Band minimum with Rashba spin–orbit coupling and a Zeeman term, in a centred rectangular lattice with plane group cm

A spin-½ particle in the infinite plane has H = p² + p₁σy − p₂σx + 0.2 σz + V, where p₁ and p₂ are the components of −i∇ along ∇x and across it (on the side of ∇y), and

V = 0.4 C₁ − 0.2 C₂ + 0.2 C₃
C₁ = cos x cos y
C₂ = cos x sin y
C₃ = sin 2y

The coordinates are the phases bᵢ·r of the conventional cell's reciprocal basis, so ∇² = ∂x² + 0.5∂y², with energies in units of ħ²b₁²/2m. Reciprocal vectors G = (h, j) have integer entries with h + j even, and |G|² = h² + 0.5j². Bound its least energy E₁ over all Bloch vectors. Γ is the point k = 0.

Bounds are rounded outwards (lower ones down, upper ones up), and squared distances are rounded up. Percentages come from the printed numbers.

Term by term V ≥ −(0.4×1 + 0.2×1 + 0.2×1) = −0.8, and subdividing the cell proves V ≥ v = −0.633. First bound E₀, the least energy of p² + V, whose eigenfunction is positive and so fully symmetric.

function | t = p² | mean square
f₁ = 1 | 0 | 1
f₂ = cos x cos y | 1.5 | 1/4
f₃ = cos x sin y | 1.5 | 1/4
f₄ = cos 2y | 2 | 1/2
f₅ = sin 2y | 2 | 1/2
f₆ = cos 2x | 4 | 1/2
f₇ = cos x sin 3y | 5.5 | 1/4
f₈ = cos 2x cos 2y | 6 | 1/4
f₉ = cos 2x sin 2y | 6 | 1/4

C₁f₁ = f₂
C₂f₁ = f₃
C₃f₁ = f₅
Vf₁ = 0.4 f₂ − 0.2 f₃ + 0.2 f₅
C₁f₂ = (1/4) f₁ + (1/4) f₄ + (1/4) f₆ + (1/4) f₈
C₂f₂ = (1/4) f₅ + (1/4) f₉
C₃f₂ = (1/2) f₃ + (1/2) f₇
Vf₂ = 0.1 f₁ + 0.1 f₃ + 0.1 f₄ − 0.05 f₅ + 0.1 f₆ + 0.1 f₇ + 0.1 f₈ − 0.05 f₉

Orthogonal to f₁ and f₂, p² + V ≥ t + v ≥ 1.5 − 0.633 = 0.867. So E = −0.057 is a lower bound if the Schur complement of p² + V − E on f₁ and f₂ is nonnegative. Each other function lowers that by at most the product of its couplings over t + v − E, which leaves [[a, b], [b, c]], with
a = 0.057 − 0.01/0.924 − 0.02/1.424 ≥ 0.0321
c = 0.38925 − 0.0025/0.924 − 0.00625/1.424 − 0.005/3.424 − 0.0025/4.924 − 0.003125/5.424 ≥ 0.3796
|b| = |0.1 + 0.005/0.924 + 0.005/1.424| ≤ 0.109
As a > 0 and ac ≥ b², E₀ ≥ −0.057. From above, f₁ + u f₂ has energy (0.2 u + 0.375 u²)/(1 + 0.25 u²), and u = −0.26 gives E₀ ≤ −0.026. More functions give −0.0475 ≤ E₀ ≤ −0.0474.

Without V the least energy is min [p² − √(p² + 0.04)] = −0.29, so E₁ ≥ −0.923. Multiplying the minimizing spinor plane wave by that eigenfunction gives E₁ ≤ E₀ − 0.29 ≤ −0.337. Completing squares, H = (p₁ + 0.5σy)² + (p₂ − 0.5σx)² − 0.5 + 0.2σz + V. A gauge field, even a matrix one, can't bring the kinetic energy below that of the spinor's modulus, so this diamagnetic inequality gives E₁ ≥ E₀ − 0.5 − 0.2 ≥ −0.748. Or give a share s of p² to the spin terms and the rest to V, and add the two parts' least energies. These rows include the best of s = 0.1, 0.2, …, 0.9:

s | spin part ≥ | lattice part ≥ | E₁ ≥
0.5 | −0.520 | −0.100 | −0.620
0.7 | −0.386 | −0.165 | −0.551
0.9 | −0.314 | −0.333 | −0.647

V's symmetries, with the spin turned to match and time reversed for each reflection, leave 1/2 of the zone, a quadrilateral with corners (3/4, 0), (1/4, 1), (−1/4, 1) and (−3/4, 0). Keep 86 spinor waves, and use H ≥ p² − |p| − 0.833 on the rest, with |p| ≥ |G| − max |k|, in a Schur complement at energy 0.6, to get a lower matrix. Cut the domain into cells, and let μ be the lower matrix's least eigenvalue at k, which is at most the lowest band there. For any point c, μ − |k − c|² is concave in k, so its least value at the corners bounds the whole cell. With rounded entries, eight triangles give E₁ ≥ −0.490:

corners | μ there | c | squared distance to c | least difference
(0, 0), (−1/2, 1/2), (−3/4, 0) | −0.300, −0.379, −0.364 | (−0.42, 0.07) | 0.179, 0.099, 0.112 | −0.479
(0, 0), (−1/4, 1), (−1/2, 1/2) | −0.300, −0.376, −0.379 | (−0.18, 0.55) | 0.184, 0.107, 0.104 | −0.484
(1/4, 1/2), (−1/4, 1), (−1/8, 1/2) | −0.373, −0.376, −0.369 | (0, 0.75) | 0.094, 0.094, 0.047 | −0.470
(1/4, 1/2), (−1/8, 1/2), (0, 0) | −0.373, −0.369, −0.300 | (0.07, 0.45) | 0.034, 0.040, 0.107 | −0.409
(1/4, 1/2), (1/4, 1), (−1/4, 1) | −0.373, −0.364, −0.376 | (0, 0.75) | 0.094, 0.094, 0.094 | −0.470
(1/2, 1/2), (1/4, 1), (1/4, 1/2) | −0.379, −0.364, −0.373 | (0.38, 0.73) | 0.041, 0.054, 0.044 | −0.420
(3/4, 0), (1/4, 1/2), (0, 0) | −0.376, −0.373, −0.300 | (0.43, 0.1) | 0.108, 0.113, 0.190 | −0.490
(3/4, 0), (1/2, 1/2), (1/4, 1/2) | −0.376, −0.379, −0.373 | (0.5, 0.25) | 0.094, 0.032, 0.094 | −0.470

Ritz's value at about (0.549, 6×10⁻⁵), found by the bisection below, gives E₁ ≤ −0.384146. The slack is the distance to the best upper bound, as a share of E₀ − E₁ ≈ 0.337. Now bisect the worst cell repeatedly, each half keeping its parent's bound if that is better. Here the corner values and distances aren't rounded.

method | E₁ ≥ | slack | time
diamagnetic | −0.748 | 108% | –
sharing, s = 0.7 | −0.551 | 50% | –
two triangles | −0.932 | 163% | 9 ms
eight triangles | −0.486 | 30% | 51 ms
30 triangles | −0.408 | 7.1% | 0.2 s
120 triangles | −0.38488 | 0.22% | 0.99 s
500 triangles | −0.384147 | 0.00030% | 4.2 s

So −0.384147 ≤ E₁ ≤ −0.384146. At Γ the band is at least −0.300, so the minimum isn't there. The spin terms gain between 1.16 and 1.17 times what they do without V. At other couplings:

spin–orbit terms times | E₀ − E₁ | without V | a near-best k
0.5 | [0.207, 0.208] | 0.200 | (0, 0)
1 | [0.336, 0.337] | 0.290 | (0.55, 6×10⁻⁵)
1.5 | [0.698, 0.700] | 0.580 | (−0.19, 1.00)